Contact forces on a line: energy bounds for AAB, ABB and AABB with masses 4 : 1

Particles on a continuous line, at zero total momentum, have H = Σpᵢ²/2mᵢ − Σgᵢⱼ δ(xᵢ − xⱼ), with ħ = 1, masses m_A = 4 and m_B = 1, and couplings g_AA = 1, g_AB = 2 and g_BB = 0. Like particles are bosons. Bound the bottom E of the spectrum of AAB, ABB and AABB, and test its stability.

Bounds given as decimals are rounded outwards (lower ones down, upper ones up), and decimal values of ε down. Percentages come from the printed numbers.

Pairs. If the kinetic energy is shared out as Σaᵢⱼpᵢⱼ², with pᵢⱼ conjugate to xᵢ − xⱼ, each attractive pair contributes at least −g²/4a. With μ the reduced mass, the naive a = 1/[2μ(N − 1)], for N particles, drops the pairs' overall motion, and Hall and Post's a = (mᵢ + mⱼ)/(2μΣm) does not. Their optimized version also mixes spectators' momenta into each pᵢⱼ (particles are numbered alphabetically). Percentages are gaps to the best upper bound, relative to its size.
For AAB, the attractive pairs AA and AB get a = (1/8, 5/16) and E ≥ −2 + 2 × (−16/5) = −42/5 (46%), or a = (2/9, 25/72) and E ≥ −9/8 + 2 × (−72/25) ≥ −6.885 (20%). With p₁₂ = (p₁ − p₂)/2 and p₁₃ = (p₁ − p₃)/2 + (1/6)p₂, the shares can be a = (0.1600, 0.4050), rounded down, and E ≥ −6.501 (13%).
For ABB, the attractive pairs AB get a = 5/16 and E ≥ 2 × (−16/5) = −32/5 (99%), or a = 25/48 and E ≥ 2 × (−48/25) = −96/25 (19%). With p₁₂ = (p₁ − p₂)/2 + (75/188)p₃, the shares can be a = 0.61863, rounded down, and E ≥ −3.233 (0.56%).
For AABB, the attractive pairs AA and AB get a = (1/12, 5/24) and E ≥ −3 + 4 × (−24/5) = −111/5 (105%), or a = (1/5, 5/16) and E ≥ −5/4 + 4 × (−16/5) = −281/20 (30%). With p₁₂ = (p₁ − p₂)/2 and p₁₃ = (p₁ − p₃)/2 + (13/57)p₂ + (6/19)p₄, the shares can be a = (0.1389, 0.3754), rounded down, and E ≥ −12.46 (15%).

Orderings. Cut space into the orderings of the particles, and split each contact's g into shares y and y′ for the two orderings that meet there. In one ordering, give the particles numbers u that step up by y from left to right. Completing the squares |∂ᵢΨ + 2mᵢuᵢΨ|², with Σmu shifted to 0, absorbs those shares and leaves the energy ε = −2[Σmu² − (Σmu)²/Σm], so E ≥ min ε. One choice is y = g/2. Another is Barta's, 2mᵢuᵢ = −∂ᵢ ln ψ for ψ = exp(−Σκᵢⱼ|xᵢ − xⱼ|) with κ = μg, and then ε is ψ's local energy. Mirror images are counted together.
For AAB, κ = 2 (AA) and 8/5 (AB).
ordering | ε for y = g/2 | 2mu from ψ | its ε
AAB | −34/9 | −18/5, 2/5, 16/5 | −169/25
ABA | −16 | −18/5, 0, 18/5 | −81/25
Halving is limited by ABA, where u = (0, 1, 2) and E ≥ −2[17 − 9²/9] = −16 (178%). Barta's choice is limited by AAB, and gives E ≥ −169/25 (18%).
For ABB, κ = 8/5 (AB) and 0 (BB).
ordering | ε for y = g/2 | 2mu from ψ | its ε
ABB | −8/3 | −16/5, 8/5, 8/5 | −96/25
BAB | −4 | −8/5, 0, 8/5 | −64/25
Halving is limited by BAB, where u = (0, 1, 2) and E ≥ −2[8 − 6²/6] = −4 (24%). Barta's choice is limited by ABB, and gives E ≥ −96/25 (19%).
For AABB, κ = 2 (AA), 8/5 (AB) and 0 (BB).
ordering | ε for y = g/2 | 2mu from ψ | its ε
AABB | −6 | −26/5, −6/5, 16/5, 16/5 | −69/5
ABAB | −116/5 | −26/5, 0, 2, 16/5 | −9
ABBA | −16 | −26/5, 0, 0, 26/5 | −169/25
BAAB | −29/4 | −16/5, −2, 2, 16/5 | −281/25
Halving is limited by ABAB, where u = (0, 1, 2, 3) and E ≥ −2[26 − 12²/10] = −116/5 (114%). Barta's choice is limited by AABB, and gives E ≥ −69/5 (27%).

Best shares. Maximizing min ε, with y + y′ ≥ g at each contact, is a convex problem, whose solution is rounded here. The last column compares its multipliers with the orderings' probabilities in the best one-term trial state, each rounded so that they add up to 1. For AAB:
ordering | y | ε | probability
AAB | 0.5, 1.4 | −5.840 | 0.767 / 0.722
ABA | 0.6, 0.6 | −5.760 | 0.233 / 0.278
So E ≥ −5.840, and with six decimals in y, E ≥ −5.822 (1.3%, 0.06 s).
For ABB:
ordering | y | ε | probability
ABB | 1.1, 0 | −3.227 | 0.551 / 0.523
BAB | 0.9, 0.9 | −3.240 | 0.449 / 0.477
So E ≥ −3.240, and with six decimals in y, E ≥ −3.233 (0.56%, 0.01 s).
For AABB:
ordering | y | ε | probability
AABB | 0.5, 1.511, 0 | −10.93 | 0.337 / 0.301
ABAB | 0.675, 0.489, 1.174 | −10.93 | 0.300 / 0.322
ABBA | 0.826, 0, 0.826 | −10.92 | 0.071 / 0.091
BAAB | 1.325, 0.5, 1.325 | −10.93 | 0.292 / 0.286
So E ≥ −10.93, and with six decimals in y, E ≥ −10.922 (0.77%, 0.02 s).

Upper bounds. The state exp(−Σ c × gap between neighbours) is continuous if each rate c depends only on the two groups that the gap separates, and an ordering then has weight Π1/c, as does its mirror image.
For AAB, ψ has c = 18/5 (A|AB) and 16/5 (B|AA), and the weighted mean of its ε gives E ≤ −369/65. Rates (3.9, 3) give −5.730, and a sum of six such terms gives −5.749 (0.2 s).
For ABB, ψ has c = 16/5 (A|BB) and 8/5 (B|AB), and the weighted mean of its ε gives E ≤ −16/5. Rates (3.1, 1.7) give −3.211, and a sum of six such terms gives −3.215 (0.2 s).
For AABB, ψ has c = 26/5 (A|ABB), 16/5 (B|AAB), 32/5 (AA|BB) and 26/5 (AB|AB), and the weighted mean of its ε gives E ≤ −10.71. Rates (5.5, 3.1, 6, 5.6) give −10.803, and a sum of six such terms gives −10.839 (2.4 s).

Result. The same method bounds the fragments, whose energies are the break-up thresholds. For AAB, −5.822 ≤ E ≤ −5.749. The thresholds obey E(AB) ≥ −8/5 and E(AA) ≥ −1, so AAB is stable by at least 4.1. For ABB, −3.233 ≤ E ≤ −3.215. The thresholds obey E(AB) ≥ −8/5 and E(BB) ≥ 0, so ABB is stable by at least 1.6. For AABB, −10.922 ≤ E ≤ −10.839. The thresholds obey E(AAB) ≥ −5.822, E(ABB) ≥ −3.233, E(AB) + E(AB) ≥ −3.200 and E(BB) + E(AA) ≥ −1.000, so AABB is stable by at least 5.0.